Moment hierarchy for the mixed-spin (1/2, 1) Heisenberg model on the rhombus-decorated trellis lattice, J = (−0.3, 0.2, 1)

Spins 1/2 (A and C sites) and 1 (B and D sites) sit on the infinite trellis lattice with every bond replaced by two paths of two bonds. Its 2D cell has twelve sites (A1, A2, B1 to B4, C1 to C4, D1, D2), and B1(1,0) is B1 shifted by (1,0) cells. Each cell's 20 bonds form three symmetry classes:
class 1, J₁ = −0.3: A1–B1, A1–B1(1,0), A1–B2, A1–B2(−1,0), A2–B3, A2–B3(1,0), A2–B4, A2–B4(1,0) (making one-dimensional strands)
class 2, J₂ = 0.2: A1–C1, A1–C2, A1–C3, A1–C4(1,0), A2–C1(−1,0), A2–C2, A2–C3, A2–C4 (making one-dimensional strands)
class 3, J₃ = 1: A1–D1(0,1), A1–D2(0,1), A2–D1, A2–D2 (making squares)
H = Σ J Sᵢ·Sⱼ counts each bond once, with ħ = 1. Bound the ground-state energy per site, e.

Bounds and proved ranges are rounded outwards (lower ends down, upper ends up). Gaps and percentages come from the printed numbers.

Let c₁, c₂, c₃ be the means of ⟨S·S⟩ over each class. Then e = −0.2 c₁ + (2/15)c₂ + (1/3)c₃. Adding angular momenta shows −c₁ ≥ −1/2 on a bond, 2c₃ ≥ −3/2 on a two-arm star (A1, D1(0,1), D2(0,1)) and c₂ + 2c₃ ≥ −7/4 on a three-arm star (A1, C1, D1(0,1), D2(0,1)). Multiplying by 0.2, 1/30 and 2/15 and summing gives e ≥ −0.3834.

Any state bounds e from above. These repeat a unit along the given cell vectors, perhaps with commuting or disjoint gates on top, so that interval arithmetic can evaluate them on the infinite lattice.
optimized unit | repeated by | e ≤
twelve unentangled spins | (1,0) (0,1) | −0.3 + 10⁻⁶
twelve spins with 20 commuting gates exp(−iθSᶻSᶻ), one a bond, in local axes | (1,0) (0,1) | −0.3435
two 12-site clusters | (1,0) (1,−2) | −0.3481
one 12-site cluster joined by two 4-site gates | (1,0) (0,1) | −0.3493

The matrix ⟨P†Q⟩ over any list of operators is positive semidefinite in every state. A ground state averaged over symmetries keeps its energy, so entries can be equated under translations and 8 point operations, and many vanish or coincide by spin symmetries and time reversal. Optimizing over the remaining entries, or moments, is a semidefinite program, whose dual certificate is verified in interval arithmetic. Lists are centred on A1, B1, C1 and D1, with 1 included, and reach is the sum of an operator's sites' distances from the centre, in bonds. For example, with A1, B1, C1 as sites 0 to 2, the matrix's real part, summed over components, includes
P \ Q | S₀ | S₁ | S₂ | iS₀×S₁ | iS₀×S₂
S₀ | 3/4 | c₁ | c₂ | −c₁ | −c₂
S₁ | c₁ | 2 | ⟨S₁·S₂⟩ | c₁ | 0
S₂ | c₂ | ⟨S₁·S₂⟩ | 3/4 | 0 | c₂
iS₀×S₁ | −c₁ | c₁ | 0 | 1 − (1/2)c₁ | (1/2)⟨S₁·S₂⟩
iS₀×S₂ | −c₂ | 0 | c₂ | (1/2)⟨S₁·S₂⟩ | 3/8 − (1/2)c₂

rung | operators added (how many at each centre) | moments | e ≥ | relative gap to −0.3493 | uncertified c₁, c₂, c₃ | seconds
1 | Sᵢ to reach 1 (11+3+3+3) | 21 | −0.7532 | 116% | 1.225, −0.750, −1.225 | <0.1
2 | Sᵢ to reach 2 (16+20+20+20) | 74 | −0.7532 | 116% | 1.225, −0.750, −1.225 | <0.1
3 | Sᵢ·Sⱼ on bonds to reach 1 (10+2+2+2) | 76 | −0.4284 | 23% | 0.490, −0.416, −0.825 | <0.1
4 | Sᵢ×Sⱼ on bonds to reach 3 (20+20+20+20) | 242 | −0.3788 | 8.4% | 0.462, −0.289, −0.743 | <0.1
5 | rank-2 SᵢSⱼ on bonds to reach 1 (10+2+2+2) | 242 | −0.3788 | 8.4% | 0.462, −0.289, −0.743 | <0.1
6 | products of spins two steps apart to reach 2 (150+54+54+54) | 1292 | −0.3555 | 1.8% | 0.444, −0.244, −0.702 | 2
7 | three-spin products to reach 2 (180+4+4+4) | 1292 | −0.3550 | 1.6% | 0.444, −0.243, −0.701 | 3
8 | Sᵢ to reach 3 (50+27+26+28); Sᵢ·Sⱼ on bonds to reach 5 (60+36+36+36); rank-2 SᵢSⱼ on bonds to reach 3 (20+20+20+20); three-spin products to reach 4 (240+80+80+80) | 4418 | −0.3540 | 1.3% | 0.443, −0.240, −0.700 | 31
Rank 2 is the symmetric traceless part of the tensor product, and pairs two steps apart get all three products. Three-spin products live on connected triples, as Sᵢ(Sⱼ·Sₖ) and Sᵢ·(Sⱼ×Sₖ). The levels of a three-arm star require c₂ + 2c₃ ≥ −1.75, but rungs 1, 2, 3, 4 and 5 have −3.200, −3.200, −2.066, −1.775 and −1.775. Rung 6 has −1.648.

Starting from rung 7's −0.3550, each group of operators is either dropped or extended by one shell, and the extensions' gains were used to choose rung 8:
operators | e ≥ if dropped | next reach (how many) | moments | e ≥ if extended
Sᵢ | −0.3581 | 3 (50+27+26+28) | 2182 | −0.3544
Sᵢ·Sⱼ on bonds | −0.3552 | 3 (20+20+20+20) | 1579 | −0.3549
Sᵢ×Sⱼ on bonds | −0.3558 | 5 (60+36+36+36) | 2435 | −0.3548
rank-2 SᵢSⱼ on bonds | −0.3550 | 3 (20+20+20+20) | 1579 | −0.3550
products of spins two steps apart | −0.3580 | not run | – | –
three-spin products | −0.3555 | 3 (220+76+76+76) | 1959 | −0.3545
Adding Sᵢ·Sⱼ on bonds gained 0.3248 at first, but only 0.0002 of that is lost by dropping them now.

Rung 8 raises the −0.3834 worked out above to −0.3540, with a separate certificate that isn't printed. So −0.3540 ≤ e ≤ −0.3493, which is 0.0493 to 0.0540 below the unentangled state's −0.3. Quantum Monte Carlo on 864 sites at temperature 1/120 (after a run at 1/20 came out above the upper bound) gives an uncertified −0.3514 ± 0.0001, 55% of the way from the lower bound to the upper. Minimizing and maximizing a mean under rung 7 and e ≤ −0.3493 bounds it too.
symmetry-averaged mean | rung 8, uncertified | best trial state | proved range
c₁ | 0.443 | 0.428 | 0.388 to 0.481
c₂ | −0.240 | −0.232 | −0.287 to −0.183
c₃ | −0.700 | −0.698 | −0.735 to −0.649
S·S on A1–A2 (2 steps) | 0.178 | not run | 0.020 to 0.238
S·S on A1–A1(1,0) (2 steps) | 0.179 | not run | 0.063 to 0.239
S·S on A1–C4 (3 steps) | −0.213 | not run | −0.300 to −0.046
S·S on A1–B3(1,0) (3 steps) | 0.432 | not run | not run
S·S on A1–A2(1,1) (4 steps) | 0.183 | not run | not run

At other values of J₁, rung 7 and a state with commuting gates, its repeating unit and angles chosen afresh for each row, give these bounds, beside the rung's uncertified means:
J₁ | e ≥ | e ≤ | relative gap | c₁ | c₂ | c₃ | S·S on A1–A2
−0.9 | −0.5418 | −0.5277 | 2.7% | 0.48 | −0.27 | −0.65 | 0.23
−0.7 | −0.4781 | −0.4649 | 2.8% | 0.47 | −0.26 | −0.67 | 0.22
−0.5 | −0.4156 | −0.4033 | 3.0% | 0.46 | −0.26 | −0.68 | 0.21
−0.1 | −0.2979 | −0.2863 | 4.1% | 0.41 | −0.22 | −0.73 | 0.15
0.1 | −0.2960 | −0.2872 | 3.1% | −0.40 | −0.21 | −0.72 | 0.14
0.5 | −0.4235 | −0.4201 | 0.81% | −0.53 | −0.23 | −0.65 | 0.19